A Jastrow factor for the transverse-field Ising model on an open chain of seven sites

Each site has a spin ½ with Pauli matrices X, Y, Z, and a string is a product of these. Enclose the lowest eigenvalue E₀ of
  (a) H = 2Z₁Z₂ + Z₂Z₃ + 2Z₃Z₄ + 2Z₄Z₅ + 2Z₅Z₆ + 2Z₆Z₇ − 2X₁ − 2X₂ − 2X₃ − X₄ − X₅ − 2X₆ − X₇
  (b) H = −2Z₁Z₂ − Z₂Z₃ − Z₃Z₄ − Z₄Z₅ − Z₅Z₆ − 2Z₆Z₇ − X₁ − X₂ − X₃ − X₄ − 2X₅ − X₆ − X₇

Bounds are rounded outwards (lower ones down, upper ones up). Percentages come from the rounded numbers as printed.

(a) Call a bond broken if its ZZ term is positive, and let ψ be the product of a factor x for each broken bond. No off-diagonal element of H is positive, so the least value of Hψ/ψ is a lower bound (Barta). Flipping a spin multiplies ψ by x for each of its bonds that breaks, and by 1/x for each that heals. Divide the size of each ZZ coupling into shares for its first and second site. Then Hψ/ψ is a sum over sites of a field term, the coefficient of X times those factors, and a bond term, the shares of the broken bonds minus those of the others. Each site can be minimized separately. Take
bond | x | shares of its two sites
1–2 | 3/5 | 1, 1
2–3 | 4/5 | 3/4, 1/4
3–4 | 1/2 | 7/4, 1/4
4–5 | 3/5 | 5/4, 3/4
5–6 | 2/3 | 1/2, 3/2
6–7 | 1/2 | 5/4, 3/4
Each line names a site's bonds, and gives its field term plus its bond term for every pattern, in binary order with 1 for broken (00, 01, 10, 11 for two bonds):
  site 1 (1–2), x = (3/5), shares (1): −6/5 − 1, −10/3 + 1; least −7/3
  site 2 (1–2, 2–3), x = (3/5, 4/5), shares (1, 3/4): −24/25 − 7/4, −3/2 − 1/4, −8/3 + 1/4, −25/6 + 7/4; least −271/100
  site 3 (2–3, 3–4), x = (4/5, 1/2), shares (1/4, 7/4): −4/5 − 2, −16/5 + 3/2, −5/4 − 3/2, −5 + 2; least −3
  site 4 (3–4, 4–5), x = (1/2, 3/5), shares (1/4, 5/4): −3/10 − 3/2, −5/6 + 1, −6/5 − 1, −10/3 + 3/2; least −11/5
  site 5 (4–5, 5–6), x = (3/5, 2/3), shares (3/4, 1/2): −2/5 − 5/4, −9/10 − 1/4, −10/9 + 1/4, −5/2 + 5/4; least −33/20
  site 6 (5–6, 6–7), x = (2/3, 1/2), shares (3/2, 5/4): −2/3 − 11/4, −8/3 − 1/4, −3/2 + 1/4, −6 + 11/4; least −41/12
  site 7 (6–7), x = (1/2), shares (3/4): −1/2 − 3/4, −2 + 3/4; least −5/4
So E₀ ≥ −7/3 − 271/100 − 3 − 11/5 − 33/20 − 41/12 − 5/4 = −16.56.

For an upper bound, take these blocks side by side (unnormalized, with Z = 1 on ↑):
  |↑↑⟩ + 2|↑↓⟩ + |↓↑⟩ + |↓↓⟩ on sites 1 and 2, with ⟨X₁⟩ = ⟨X₂⟩ = 6/7, ⟨Z₂⟩ = ⟨Z₁Z₂⟩ = −3/7
  3|↑⟩ + |↓⟩ on site 3, with ⟨X₃⟩ = 3/5, ⟨Z₃⟩ = 4/5
  |↑↑⟩ + 7|↓↑⟩ + |↓↓⟩ on sites 4 and 5, with ⟨X₄⟩ = ⟨X₅⟩ = 14/51, ⟨Z₄⟩ = −49/51, ⟨Z₅⟩ = 49/51, ⟨Z₄Z₅⟩ = −47/51
  |↑↑⟩ + |↑↓⟩ + 4|↓↑⟩ + |↓↓⟩ on sites 6 and 7, with ⟨X₆⟩ = ⟨X₇⟩ = 10/19, ⟨Z₆⟩ = ⟨Z₆Z₇⟩ = −15/19
A term's mean is the product of its parts' means in the blocks. This gives ⟨H⟩ = 2·(−3/7) + (−3/7)·(4/5) + 2·(4/5)·(−49/51) + 2·(−47/51) + 2·(49/51)·(−15/19) + 2·(−15/19) − 2·(6/7) − 2·(6/7) − 2·(3/5) − 14/51 − 14/51 − 2·(10/19) − 10/19 ≤ −14.4329.

Hence −16.56 ≤ E₀ ≤ −14.4329, a gap of 15% of the trial energy's depth below the spectrum's mean (at 0). Numerically (uncertified) E₀ ≈ −14.7233, so the lower bound has 86% of the slack.

(b) Take
bond | x | shares of its two sites
1–2 | 1/2 | 3/4, 5/4
2–3 | 2/3 | 1/4, 3/4
3–4 | 2/3 | 1/4, 3/4
4–5 | 2/3 | 1/4, 3/4
5–6 | 3/4 | 3/4, 1/4
6–7 | 1/2 | 5/4, 3/4
The site terms are
  sites 1 (1–2) and 7 (6–7), x = (1/2), shares (3/4): −1/2 − 3/4, −2 + 3/4; least −5/4
  site 2 (1–2, 2–3), x = (1/2, 2/3), shares (5/4, 1/4): −1/3 − 3/2, −3/4 − 1, −4/3 + 1, −3 + 3/2; least −11/6
  sites 3 (2–3, 3–4) and 4 (3–4, 4–5), x = (2/3, 2/3), shares (3/4, 1/4): −4/9 − 1, −1 − 1/2, −1 + 1/2, −9/4 + 1; least −3/2
  site 5 (4–5, 5–6), x = (2/3, 3/4), shares (3/4, 3/4): −1 − 3/2, −16/9, −9/4, −4 + 3/2; least −5/2
  site 6 (5–6, 6–7), x = (3/4, 1/2), shares (1/4, 5/4): −3/8 − 3/2, −3/2 + 1, −2/3 − 1, −8/3 + 3/2; least −15/8
So E₀ ≥ −5/4 − 11/6 − 3/2 − 3/2 − 5/2 − 15/8 − 5/4 = −281/24 ≥ −11.7084.

For an upper bound, take these blocks side by side:
  4|↑↑⟩ + |↑↓⟩ + |↓↑⟩ + |↓↓⟩ on sites 1 and 2, with ⟨X₁⟩ = ⟨X₂⟩ = 10/19, ⟨Z₂⟩ = ⟨Z₁Z₂⟩ = 15/19
  6|↑↑⟩ + 2|↑↓⟩ + 2|↓↑⟩ + |↓↓⟩ on sites 3 and 4, with ⟨X₃⟩ = ⟨X₄⟩ = 28/45, ⟨Z₃⟩ = ⟨Z₄⟩ = 7/9, ⟨Z₃Z₄⟩ = 29/45
  6|↑↑↑⟩ + 2|↑↑↓⟩ + |↑↓↑⟩ + 2|↑↓↓⟩ + 3|↓↑↑⟩ + |↓↑↓⟩ + |↓↓↑⟩ + 2|↓↓↓⟩ on sites 5, 6 and 7, with ⟨X₅⟩ = 5/6, ⟨Z₅⟩ = ⟨X₆⟩ = ⟨Z₅Z₆⟩ = 1/2, ⟨X₇⟩ = 19/30, ⟨Z₆Z₇⟩ = 23/30
This gives ⟨H⟩ = −2·(15/19) − (15/19)·(7/9) − 29/45 − (7/9)·(1/2) − 1/2 − 2·(23/30) − 10/19 − 10/19 − 28/45 − 28/45 − 2·(5/6) − 1/2 − 19/30 = −1771/171 ≤ −10.3567.

Hence −11.7084 ≤ E₀ ≤ −10.3567, a gap of 13% of the trial energy's depth below the spectrum's mean (at 0). Numerically E₀ ≈ −10.6351, so the lower bound has 79% of the slack.